An exotic atom with one τ⁻, one p̄, one K⁻ and one μ⁻ around a charge 8

One τ⁻, one p̄, one K⁻ and one μ⁻, with masses rounded to 17, 9, 14/3 and 1, move in the continuum around a fixed point charge, with Coulomb forces alone: H = Σ (pᵢ²/(2mᵢ) − 8/rᵢ) + Σ 1/rᵢⱼ. Bound the lowest energy E.

Final and intermediate bounds are rounded outwards (lower ones down, upper ones up). Gaps come from the printed bounds.

1. No repulsion. The 1s orbitals have exponents 136, 72, 112/3 and 8 and energies −544, −288, −448/3 and −32, so E ≥ −544 − 288 − 448/3 − 32 = −3040/3 ≥ −1013.4.

2. Pair projections. By Cauchy–Schwarz, 1/rᵢⱼ is at least 1/⟨rᵢⱼ⟩ times the projector on both being in 1s. For 1s exponents a and b, ⟨r⟩ = 3/(2a) + 3/(2b) − (3a² + 7ab + 3b²)/(2(a + b)³). With lengths in units of 1/8:
τ⁻p̄: ⟨r⟩ = 3/34 + 3/18 − (3·17² + 7·17·9 + 3·9²)/(2·26³) ≤ 0.1929, and 8/0.1929 ≥ 41.47
τ⁻K⁻: ⟨r⟩ = 3/34 + 3/(28/3) − (3·17² + 7·17·(14/3) + 3·(14/3)²)/(2·(65/3)³) ≤ 0.3366, and 8/0.3366 ≥ 23.76
τ⁻μ⁻: ⟨r⟩ = 3/34 + 3/2 − (3·17² + 7·17 + 3·1²)/(2·18³) ≤ 1.504, and 8/1.504 ≥ 5.31
p̄K⁻: ⟨r⟩ = 3/18 + 3/(28/3) − (3·9² + 7·9·(14/3) + 3·(14/3)²)/(2·(41/3)³) ≤ 0.3702, and 8/0.3702 ≥ 21.60
p̄μ⁻: ⟨r⟩ = 3/18 + 3/2 − (3·9² + 7·9 + 3·1²)/(2·10³) ≤ 1.513, and 8/1.513 ≥ 5.28
K⁻μ⁻: ⟨r⟩ = 3/(28/3) + 3/2 − (3·(14/3)² + 7·(14/3) + 3·1²)/(2·(17/3)³) ≤ 1.544, and 8/1.544 ≥ 5.18
Leaving 1s costs at least 408 for τ⁻, 216 for p̄, 112 for K⁻ and 24 for μ⁻. The projectors commute, so it's enough to list the extra energy by how many of each species stay in 1s:
(1, 1, 1, 1): 41.47 + 23.76 + 5.31 + 21.60 + 5.28 + 5.18 = 102.6
(1, 1, 1, 0): 24 + 41.47 + 23.76 + 21.60 = 110.83
(1, 1, 0, 1): 112 + 41.47 + 5.31 + 5.28 = 164.06
(1, 0, 1, 1): 216 + 23.76 + 5.31 + 5.18 = 250.25
(0, 1, 1, 1): 408 + 21.60 + 5.28 + 5.18 = 440.06
In all other cases the excitations alone cost more than the first row. The least is at (1, 1, 1, 1), so E ≥ −3040/3 + 102.6 = −13661/15 ≥ −910.8.

3. A trial state. The orbital e^(−ar) has ⟨p²⟩ = a² and ⟨1/r⟩ = a, and repels e^(−br) by ab(a² + 3ab + b²)/(a + b)³. Use e^(−134r) for τ⁻, e^(−66r) for p̄, e^(−30r) for K⁻ and e^(−5r) for μ⁻.
τ⁻: 134²/34 − 8·134 ≤ −543.8
p̄: 66²/18 − 8·66 = −286
K⁻: 30²/(28/3) − 8·30 ≤ −143.5
μ⁻: 5²/2 − 8·5 = −27.5
τ⁻p̄: ⟨1/r⟩ = 134·66·(134² + 3·134·66 + 66²)/200³ ≤ 54.00
τ⁻K⁻: ⟨1/r⟩ = 134·30·(134² + 3·134·30 + 30²)/164³ ≤ 28.18
τ⁻μ⁻: ⟨1/r⟩ = 134·5·(134² + 3·134·5 + 5²)/139³ ≤ 4.99
p̄K⁻: ⟨1/r⟩ = 66·30·(66² + 3·66·30 + 30²)/96³ ≤ 25.06
p̄μ⁻: ⟨1/r⟩ = 66·5·(66² + 3·66·5 + 5²)/71³ ≤ 4.96
K⁻μ⁻: ⟨1/r⟩ = 30·5·(30² + 3·30·5 + 5²)/35³ ≤ 4.82
E ≤ −543.8 − 286 − 143.5 − 27.5 + 54.00 + 28.18 + 4.99 + 25.06 + 4.96 + 4.82 ≤ −878.7.

Result: −910.8 ≤ E ≤ −878.7. The gap is 23.8% of the trial energy's rise above step 1, 134.7. The trial orbitals correspond to charges of about 7.88 for τ⁻, 7.33 for p̄, 6.43 for K⁻ and 5.00 for μ⁻.

Second case. One τ⁻, one p̄, one K⁻ and one μ⁻, with masses rounded to 17, 9, 14/3 and 1, move in the continuum around a fixed point charge, with Coulomb forces alone: H = Σ (pᵢ²/(2mᵢ) − 12/rᵢ) + Σ 1/rᵢⱼ.

1. No repulsion. The 1s orbitals have exponents 204, 108, 56 and 12 and energies −1224, −648, −336 and −72, so E ≥ −1224 − 648 − 336 − 72 = −2280.

2. Pair projections. With lengths in units of 1/12:
τ⁻p̄: ⟨r⟩ = 3/34 + 3/18 − (3·17² + 7·17·9 + 3·9²)/(2·26³) ≤ 0.1929, and 12/0.1929 ≥ 62.20
τ⁻K⁻: ⟨r⟩ = 3/34 + 3/(28/3) − (3·17² + 7·17·(14/3) + 3·(14/3)²)/(2·(65/3)³) ≤ 0.3366, and 12/0.3366 ≥ 35.65
τ⁻μ⁻: ⟨r⟩ = 3/34 + 3/2 − (3·17² + 7·17 + 3·1²)/(2·18³) ≤ 1.504, and 12/1.504 ≥ 7.97
p̄K⁻: ⟨r⟩ = 3/18 + 3/(28/3) − (3·9² + 7·9·(14/3) + 3·(14/3)²)/(2·(41/3)³) ≤ 0.3702, and 12/0.3702 ≥ 32.41
p̄μ⁻: ⟨r⟩ = 3/18 + 3/2 − (3·9² + 7·9 + 3·1²)/(2·10³) ≤ 1.513, and 12/1.513 ≥ 7.93
K⁻μ⁻: ⟨r⟩ = 3/(28/3) + 3/2 − (3·(14/3)² + 7·(14/3) + 3·1²)/(2·(17/3)³) ≤ 1.544, and 12/1.544 ≥ 7.77
Leaving 1s costs at least 918 for τ⁻, 486 for p̄, 252 for K⁻ and 54 for μ⁻.
(1, 1, 1, 1): 62.20 + 35.65 + 7.97 + 32.41 + 7.93 + 7.77 = 153.93
(1, 1, 1, 0): 54 + 62.20 + 35.65 + 32.41 = 184.26
(1, 1, 0, 1): 252 + 62.20 + 7.97 + 7.93 = 330.1
(1, 0, 1, 1): 486 + 35.65 + 7.97 + 7.77 = 537.39
(0, 1, 1, 1): 918 + 32.41 + 7.93 + 7.77 = 966.11
In all other cases the excitations alone cost more than the first row. The least is at (1, 1, 1, 1), so E ≥ −2280 + 153.93 ≥ −2126.1.

3. A trial state. Use e^(−200r) for τ⁻, e^(−100r) for p̄, e^(−50r) for K⁻ and e^(−9r) for μ⁻.
τ⁻: 200²/34 − 12·200 ≤ −1223.5
p̄: 100²/18 − 12·100 ≤ −644.4
K⁻: 50²/(28/3) − 12·50 ≤ −332.1
μ⁻: 9²/2 − 12·9 = −67.5
τ⁻p̄: ⟨1/r⟩ = 200·100·(200² + 3·200·100 + 100²)/300³ ≤ 81.49
τ⁻K⁻: ⟨1/r⟩ = 200·50·(200² + 3·200·50 + 50²)/250³ = 46.4
τ⁻μ⁻: ⟨1/r⟩ = 200·9·(200² + 3·200·9 + 9²)/209³ ≤ 8.97
p̄K⁻: ⟨1/r⟩ = 100·50·(100² + 3·100·50 + 50²)/150³ ≤ 40.75
p̄μ⁻: ⟨1/r⟩ = 100·9·(100² + 3·100·9 + 9²)/109³ ≤ 8.89
K⁻μ⁻: ⟨1/r⟩ = 50·9·(50² + 3·50·9 + 9²)/59³ ≤ 8.62
E ≤ −1223.5 − 644.4 − 332.1 − 67.5 + 81.49 + 46.4 + 8.97 + 40.75 + 8.89 + 8.62 ≤ −2072.3.

Result: −2126.1 ≤ E ≤ −2072.3. The gap is 25.9% of the trial energy's rise above step 1, 207.7. The trial orbitals correspond to charges of about 11.8 for τ⁻, 11.1 for p̄, 10.7 for K⁻ and 9.00 for μ⁻.

Third case. One τ⁻, one p̄, one K⁻ and one μ⁻, with masses rounded to 17, 9, 14/3 and 1, move in the continuum around a fixed point charge, with Coulomb forces alone: H = Σ (pᵢ²/(2mᵢ) − 20/rᵢ) + Σ 1/rᵢⱼ.

1. No repulsion. The 1s orbitals have exponents 340, 180, 280/3 and 20 and energies −3400, −1800, −2800/3 and −200, so E ≥ −3400 − 1800 − 2800/3 − 200 = −19000/3 ≥ −6333.4.

2. Pair projections. With lengths in units of 1/20:
τ⁻p̄: ⟨r⟩ = 3/34 + 3/18 − (3·17² + 7·17·9 + 3·9²)/(2·26³) ≤ 0.1929, and 20/0.1929 ≥ 103.68
τ⁻K⁻: ⟨r⟩ = 3/34 + 3/(28/3) − (3·17² + 7·17·(14/3) + 3·(14/3)²)/(2·(65/3)³) ≤ 0.3366, and 20/0.3366 ≥ 59.41
τ⁻μ⁻: ⟨r⟩ = 3/34 + 3/2 − (3·17² + 7·17 + 3·1²)/(2·18³) ≤ 1.504, and 20/1.504 ≥ 13.29
p̄K⁻: ⟨r⟩ = 3/18 + 3/(28/3) − (3·9² + 7·9·(14/3) + 3·(14/3)²)/(2·(41/3)³) ≤ 0.3702, and 20/0.3702 ≥ 54.02
p̄μ⁻: ⟨r⟩ = 3/18 + 3/2 − (3·9² + 7·9 + 3·1²)/(2·10³) ≤ 1.513, and 20/1.513 ≥ 13.21
K⁻μ⁻: ⟨r⟩ = 3/(28/3) + 3/2 − (3·(14/3)² + 7·(14/3) + 3·1²)/(2·(17/3)³) ≤ 1.544, and 20/1.544 ≥ 12.95
Leaving 1s costs at least 2550 for τ⁻, 1350 for p̄, 700 for K⁻ and 150 for μ⁻.
(1, 1, 1, 1): 103.68 + 59.41 + 13.29 + 54.02 + 13.21 + 12.95 = 256.56
(1, 1, 1, 0): 150 + 103.68 + 59.41 + 54.02 = 367.11
(1, 1, 0, 1): 700 + 103.68 + 13.29 + 13.21 = 830.18
(1, 0, 1, 1): 1350 + 59.41 + 13.29 + 12.95 = 1435.65
(0, 1, 1, 1): 2550 + 54.02 + 13.21 + 12.95 = 2630.18
In all other cases the excitations alone cost more than the first row. The least is at (1, 1, 1, 1), so E ≥ −19000/3 + 256.56 = −455758/75 ≥ −6076.8.

3. A trial state. Use e^(−340r) for τ⁻, e^(−174r) for p̄, e^(−87r) for K⁻ and e^(−17r) for μ⁻.
τ⁻: 340²/34 − 20·340 = −3400
p̄: 174²/18 − 20·174 = −1798
K⁻: 87²/(28/3) − 20·87 ≤ −929.0
μ⁻: 17²/2 − 20·17 = −195.5
τ⁻p̄: ⟨1/r⟩ = 340·174·(340² + 3·340·174 + 174²)/514³ ≤ 140.88
τ⁻K⁻: ⟨1/r⟩ = 340·87·(340² + 3·340·87 + 87²)/427³ ≤ 80.52
τ⁻μ⁻: ⟨1/r⟩ = 340·17·(340² + 3·340·17 + 17²)/357³ ≤ 16.93
p̄K⁻: ⟨1/r⟩ = 174·87·(174² + 3·174·87 + 87²)/261³ ≤ 70.89
p̄μ⁻: ⟨1/r⟩ = 174·17·(174² + 3·174·17 + 17²)/191³ ≤ 16.75
K⁻μ⁻: ⟨1/r⟩ = 87·17·(87² + 3·87·17 + 17²)/104³ ≤ 16.17
E ≤ −3400 − 1798 − 929.0 − 195.5 + 140.88 + 80.52 + 16.93 + 70.89 + 16.75 + 16.17 ≤ −5980.3.

Result: −6076.8 ≤ E ≤ −5980.3. The gap is 27.3% of the trial energy's rise above step 1, 353.1. The trial orbitals correspond to charges of about 20.0 for τ⁻, 19.3 for p̄, 18.6 for K⁻ and 17.0 for μ⁻.